Rydberg blockade on a 9-site fragment of the face-centred cubic lattice, at detuning Δ = 4

Among 9 atoms, the blockaded pairs are 1–3, 1–4, 2–4, 2–5, 3–4, 3–6, 3–7, 4–5, 4–6, 4–9, 5–8, 5–9. No such pair may be doubly excited. In units of half the Rabi frequency, H = −Σ σˣᵢ − Δk on the allowed configurations, where k counts excited atoms and Δ = 4. Bound the lowest energy E₀.

Bounds, including those on Hψ/ψ, ⟨k⟩ and the cliques' levels, are rounded outwards (lower ones down, upper ones up). Widths come from the printed bounds.

Keeping the blockade only inside the cliques {1}, {2,4,5}, {3,7}, {6}, {8}, {9} enlarges the space, which can only lower the energy. Each clique is then a superatom whose drive grows as √size, with lowest level −(4 + √(16 + 4×3))/2 > −4.646, −(4 + √(16 + 4×2))/2 > −4.45 and −(4 + √(16 + 4×1))/2 > −4.237, so E₀ ≥ −4.646 − 4.45 − 4×4.237 = −26.044.

Off-diagonal elements are ≤ 0, so E₀ ≥ min Hψ/ψ for any ψ > 0 (Barta). The N(k) configurations with k excitations leave at most F(k) atoms free to be excited. Take ψ = 2.9ᵏ. Then Hψ/ψ (last column) is lowest for an excited set that leaves the most free:
k | N | such a set | its free atoms | F | −k/2.9 − 4k − 2.9F ≥
0 | 1 | {} | {1…9} | 9 | −26.1
1 | 9 | {7} | {1,2,4,5,6,8,9} | 7 | −24.65
2 | 24 | {1,6} | {2,5,7,8,9} | 5 | −23.19
3 | 27 | {1,6,7} | {2,5,8,9} | 4 | −24.64
4 | 17 | {1,2,6,7} | {8,9} | 2 | −23.18
5 | 6 | {1,2,6,7,8} | {9} | 1 | −24.63
6 | 1 | {1,2,6,7,8,9} | {} | 0 | −26.07
So this ψ gives E₀ ≥ −26.10. From above, ψ = 4.5ᵏ weights the rows by N×20.25ᵏ, mostly k = 4 (3.1%), k = 5 (22.1%) and k = 6 (74.6%). The unrounded weights give ⟨k⟩ ≥ 5.709, so E₀ ≤ −(4 + 2/4.5)⟨k⟩ ≤ −25.37.

Now let ψ be any function of k. Barta gives E₀ ≥ −25.43 if every ratio r(k) = ψ(k+1)/ψ(k) has F(k)r(k) ≤ 25.43 − 4k − k/r(k−1). Rounding each down:
  r(0) = 25.43/9 → 2.825
  r(1) = (25.43 − 4 − 1/2.825)/7 → 3.01
  r(2) = (25.43 − 8 − 2/3.01)/5 → 3.353
  r(3) = (25.43 − 12 − 3/3.353)/4 → 3.133
  r(4) = (25.43 − 16 − 4/3.133)/2 → 4.076
  r(5) = (25.43 − 20 − 5/4.076)/1 → 4.203
and finally 25.43 − 24 − 6/4.203 ≈ 0.0024 ≥ 0. This is a tridiagonal eigenproblem with squared off-diagonals (k+1)F(k) = 9, 14, 15, 16, 10, 6. Rayleigh's upper bound replaces F(k) by its mean (k+1)N(k+1)/N(k), giving 9, 2²×24/9 ≈ 10.7, 3²×27/24 ≈ 10.1, 4²×17/27 ≈ 10.1, 5²×6/17 ≈ 8.82, 6²×1/6 ≈ 6.00.

Barta's and Rayleigh's bounds, each optimized separately, with parameters counted after symmetry and widths relative to the 1.416442 that driving provably gains below −24:
  ψ(k), from the two tridiagonal eigenvalues (6 parameters): [−25.4282, −25.3787], 3.5%
  a factor per excited atom (4 parameters): [−25.4328, −25.4164], 1.2%
  × a function of k (9 parameters): [−25.41672, −25.41644], 0.020%
  × a factor per free atom (11 parameters): [−25.416490, −25.416442], 0.0034%
  × second-neighbour pair factors (17 parameters): [−25.416447, −25.416442], <0.001%
  eigenvector (all 85 configurations): [−25.416443, −25.416442]

Eigenvectors also give E₀ ≥ −24.0001 at Δ = 3.75 and −26.8413 at 4.25. By concavity in Δ, the ground state's ⟨k⟩ lies between 4(25.416442 − 24.0001) = 5.665368 and 4(26.8413 − 25.416442) = 5.699432. So a measurement finds the one maximum independent set with probability ≥ ⟨k⟩ − 5 ≥ 0.665368 (numerically 0.72).